³⁵Cl in the d5/2–s1/2–d3/2 shell model with pairing and quadrupole forces, spin 1/2

³⁵Cl is modelled as nine protons and ten neutrons outside an inert ¹⁶O core, in the finite basis of the orbits 0d5/2, 1s1/2 and 0d3/2 at ε = 0, 0.9 and 5.1 MeV. They interact only through isovector pairing of time-reversed states, with G = 0.5 MeV (so that a J = 0 pair in one orbit gains (j + ½)G), and the force −0.4 MeV·(r₁r₂/b²)² P₂(cos θ₁₂) between distinct nucleons, for oscillator orbitals of length b. Bound E, the lowest of the 199 levels with spin I = 1/2.

Bounds are rounded outwards (lower ones down, upper ones up). Gaps come from the printed numbers.

Diagonal elements of the interaction V, in MeV:
d5/2–d5/2, J = 0…5: −2.62, −0.74, −0.11, 0.46, 0.56, −0.40
d5/2–s1/2, J = 2, 3: 0.16, −0.80 (T = 0) and −0.16, 0.80 (T = 1)
d5/2–d3/2, J = 1…4: −0.87, 0.30, 0.43, −0.40 (T = 0) and −0.70, −0.08, 0.80, −0.16 (T = 1)
s1/2–s1/2, J = 0, 1: −0.50, 0
s1/2–d3/2, J = 1, 2: −0.80, −0.16 (T = 0) and 0.80, 0.16 (T = 1)
d3/2–d3/2, J = 0…3: −1.98, −0.20, 0.59, −0.20
Between J = 0 pairs in d5/2, s1/2, d3/2, V ≈ [−2.62, −2.25, −1.57; −2.25, −0.50, −1.84; −1.57, −1.84, −1.98].

Average over all determinants of protons (d5/2)⁶ (s1/2)² (d3/2)¹, neutrons (d5/2)⁶ (s1/2)² (d3/2)². Pair counts times means of the unrounded V, isospin 0 then 1, are 21·(−0.160) + 45·0.124 for d5/2–d5/2, 12·(−0.400) + 36·0.400 for d5/2–s1/2, 9·(−0.070) + 27·0.070 for d5/2–d3/2, 3·0 + 3·(−0.500) for s1/2–s1/2, 3·(−0.400) + 9·0.400 for s1/2–d3/2 and 1.25·(−0.196) + 1.75·0.160 for d3/2–d3/2. With Σε = 18.9, this centroid, taken without regard to spin, is 32.92.

H is the sum over 171 pairs of V + (ε₁ + ε₂)/18, whose lowest eigenvalues, with their (J, T), are at least −5.385 (0, 1), −2.445 (1, 0), −1.777 (3, 0) and −1.677 (2, 1). So E ≥ 171·(−5.385) ≥ −920.84. By Sasaki's bound one pair state holds at most (19 − 1)/2 = 9 pairs, so filling the multiplets gives E ≥ 27·(−5.385) + 27·(−2.445) + 63·(−1.777) + 54·(−1.677) ≥ −413.92.

Minimizing ⟨H⟩ over two-body density matrices that obey necessary conditions gives a lower bound. Coupled to good angular momentum, the matrix has 63 entries, with ⟨I²⟩ = 3/4 and ⟨T²⟩ ≥ 3/4. D, Q and G require ⟨O†O⟩ ≥ 0 for O = aa, a†a† and a†a, and T1 and T2 require ⟨O†O + OO†⟩ ≥ 0 for a†a†a† and a†a†a, in blocks labelled by the rank and isospin of O. Where a row's optimum clearly violates a block not yet imposed, one is named.
conditions | blocks, largest size | E ≥ | gap | violated eigenvalue | time
D | 10, 5 | −572.15 | 9566% | G(1, 0): −28 | 30 ms
DQ | 20, 5 | 5.88 | 332% | G(1, 0): −0.98 | 50 ms
DG | 22, 8 | 8.69 | 287% | Q(1, 0): −0.22 | 80 ms
DQG | 32, 8 | 21.23 | 87% | T2(1/2, 1/2): −0.088 | 90 ms
+T1 | 45, 22 | 21.23 | 87% | T2(1/2, 1/2): −0.088 | 0.2 s
+T2 | 60, 66 | 23.23 | 55% | – | 1 s
From above, diagonalization (1,935 states, 0.9 s) gives 26.66. So 23.23 ≤ E ≤ 26.66 MeV, with the lower bound from the +T2 row, whose own certificate isn't printed. Gaps to that upper bound are shares of 6.26 MeV, the trial state's gain below the centroid.

In the trial state, the DQG certificate's squares make up its gap of 5.43 MeV (G 76%, Q 24%). Of its 12 G blocks, these matter most. Listed, from unrounded values, are the lowest eigenvalue at the DQ optimum, the MeV lost if the block is dropped, its squares' value in the trial state, and the main transitions in its leading square.
block | eigenvalue | loss | value | transitions
(1, 0) | −0.98 | 2.7 | 1.72 | 72% d3/2→d5/2, 11% s1/2→s1/2, 7% d3/2→d3/2
(3, 0) | −0.73 | 0.69 | 0.94 | 44% d3/2→d5/2, 40% d3/2→d3/2, 8% d5/2→d3/2
(2, 0) | −0.84 | 0.61 | 0.89 | 62% d3/2→d5/2, 13% s1/2→d5/2, 10% d5/2→d3/2
(1, 1) | −0.20 | 0.21 | 0.47 | 64% d3/2→d5/2, 16% s1/2→s1/2, 13% d5/2→d5/2

The orbits' occupations (uncertified), and the number of pairs in the fullest J = 0 isotriplet:
optimum | d5/2 | s1/2 | d3/2 | pairs
DQ | 10.26 | 2.70 | 6.05 | 9.09
DQG | 11.15 | 2.96 | 4.89 | 3.95
+T1 | 11.15 | 2.96 | 4.89 | 3.95
+T2 | 11.30 | 3.19 | 4.51 | 3.49
diagonalization | 11.44 | 2.78 | 4.78 | 2.89

With ⟨H⟩ ≤ 26.67 (just above the upper bound) added, the last rung proves that the lowest state has, on average, 9.80 to 12.00 nucleons in d5/2, 1.45 to 3.99 in s1/2 and 3.11 to 6.45 in d3/2.